A two-dimensional donor in a disc with a magnetic field: local-energy bounds

In effective atomic units, H = ½(−i∇ + A)² − 1/r acts in the 2D continuum region r < 6, with ψ = 0 at r = 6. The vector potential A_φ = 0.05r describes a uniform field B = 0.1. States go as e^(imφ). Bound E, the lowest level with m = −3, from both sides. Levels are counted within that sector.

Bounds, including intermediate ones, are rounded outwards (lower ones down, upper ones up). Gaps and shortfalls come from the printed numbers.

Here ½(m/r + A_φ)² = 4.5/r² − 0.15 + 0.00125r². The terms −0.15 + 0.00125r² are at least −0.15. Removing the wall at r = 6 lowers every level, to the Coulomb level n = 3 + 1/2 = 7/2, so E ≥ −1²/(2·3.5²) − 0.15 ≥ −0.1909. A share 0.27 of the kinetic energy holds −1/r above its level n = 7/2, −(2/49)/0.27. The other 0.73 sees the empty cavity, whose lowest level exceeds 0.5653, so E ≥ 0.73·0.5653 − (2/49)/0.27 − 0.15 ≥ 0.1114. The tangent 1/r ≤ (63/32)/r² + 8/63 turns the empty cavity's Bessel order 3 into 9/4. That function's first positive zero exceeds 5.451, so E ≥ 5.451²/72 − 8/63 − 0.15 ≥ 0.1357.

Put r = 6x and write the radial function as r³ f(x). On 0 < x < 1,
  Hf = [−25x f″ − 175f′ − (300 + 270x − 81x³)f]/(1800x).
The boundary condition is f(1) = 0. If f > 0 inside, E lies between the extremes of the local energy e = Hf/f (Barta). For e to stay finite, f needs f′(0) = −(12/7)f(0) (the cusp) and f″(1) = −7f′(1).

For f = a₀ + a₁x + a₂x² + a₃x³ that means 12a₀ + 7a₁ = 0, a₀ + a₁ + a₂ + a₃ = 0 and 7a₁ + 16a₂ + 27a₃ = 0, so f = 77 − 132x + 51x² + 4x³ = (1 − x)(77 − 55x − 4x²). Then e = (−530 + 5350x + 2439x² − 1485x³ − 108x⁴)/(46200 − 33000x − 2400x²), which is least at x = 0 and greatest at x = 1, so −53/4620 ≤ E ≤ 0.525.

Degree 4 allows:
  f = (1 − x)(35 − 25x − 16x² + 12x³) = 35 − 60x + 9x² + 28x³ − 12x⁴,
  f′ = −60 + 18x + 84x² − 48x³,
  f″ = 18 + 168x − 144x²,
  1800x·Hf = 4950x − 5400x² + 4005x³ − 8820x⁴ + 3969x⁵ + 2268x⁶ − 972x⁷,
  e = (550 − 50x + 395x² − 585x³ − 144x⁴ + 108x⁵)/(7000 − 5000x − 3200x² + 2400x³).
Expand both polynomials in x^j(1 − x)^(5 − j):
j | numerator | denominator | ratio
0 | 550 | 7000 | 0.079
1 | 2700 | 30000 | 0.090
2 | 5695 | 46800 | 0.122
3 | 5800 | 32800 | 0.177
4 | 2421 | 10200 | 0.237
5 | 274 | 1200 | 0.228
The denominators are positive, so f has no other zero and e is a weighted mean of the ratios. Rows 0 and 4, rounded outwards, prove 0.078 ≤ E ≤ 0.238.

Degree 5 does better:
  f = (1 − x)(14 − 10x − 13x² + 15x³ − 4x⁴) = 14 − 24x − 3x² + 28x³ − 19x⁴ + 4x⁵,
  f′ = −24 − 6x + 84x² − 76x³ + 20x⁴,
  f″ = −6 + 168x − 228x² + 80x³,
  1800x·Hf = 4620x − 11520x² + 12544x³ − 9304x⁴ + 3687x⁵ + 1188x⁶ − 1539x⁷ + 324x⁸,
  e = (4620 − 6900x + 5644x² − 3660x³ + 27x⁴ + 1215x⁵ − 324x⁶)/(25200 − 18000x − 23400x² + 27000x³ − 7200x⁴).
Expand both polynomials in x^j(1 − x)^(6 − j):
j | numerator | denominator | ratio
0 | 4620 | 25200 | 0.1833
1 | 20820 | 133200 | 0.1563
2 | 40444 | 264600 | 0.1528
3 | 42316 | 257400 | 0.1644
4 | 23211 | 131400 | 0.1766
5 | 6085 | 34200 | 0.1779
6 | 622 | 3600 | 0.1728
Rows 2 and 0, rounded outwards, prove 0.1528 ≤ E ≤ 0.1834. Subdivision sharpens that to 0.1606 ≤ E ≤ 0.1834, with e least near x = 0.37.

The next level in the sector is Δ ≈ 0.694 higher. Polynomials fitted to flatten e about a numerical solution's energy, checked exactly, give:
degree | lower | upper | gap/Δ | seconds
5 | 0.159 | 0.179 | 0.029 | 0.009
7 | 0.16770 | 0.16797 | 3.9e-4 | 0.01
9 | 0.1678354 | 0.1678408 | 7.8e-6 | 0.01
11 | 0.16783799 | 0.16783815 | 2.3e-7 | 0.02

At E ≈ 0.16784 the eigenfunction's series begins 1 − 1.71x − 0.145x² + 1.52x³ − 0.291x⁴ − 0.669x⁵, and f/14 begins 1 − 1.71x − 0.214x² + 2x³ − 1.36x⁴ + 0.286x⁵. The printed f of degree 5 has ⟨r⟩ ≈ 3.858, against 3.848 for the eigenfunction (both uncertified). Its bounds are 0.033 Δ apart, while its mean energy is only 3.9e-5 Δ above E (from unrounded values). The comparison bounds fall short of the best upper bound by 0.52 Δ (free atom), 0.081 Δ (shared kinetic energy) and 0.046 Δ (inverse-square tangent).

Local-energy bounds on the same level with ∂ψ/∂r = −σψ at r = 6:
σ | lower | upper
0 | −0.08267 | −0.08266
0.2 | −0.03249 | −0.03248
2 | 0.10750 | 0.10751
∞ (ψ = 0) | 0.16783 | 0.16784
The level crosses zero between σ = 0.2 and 2.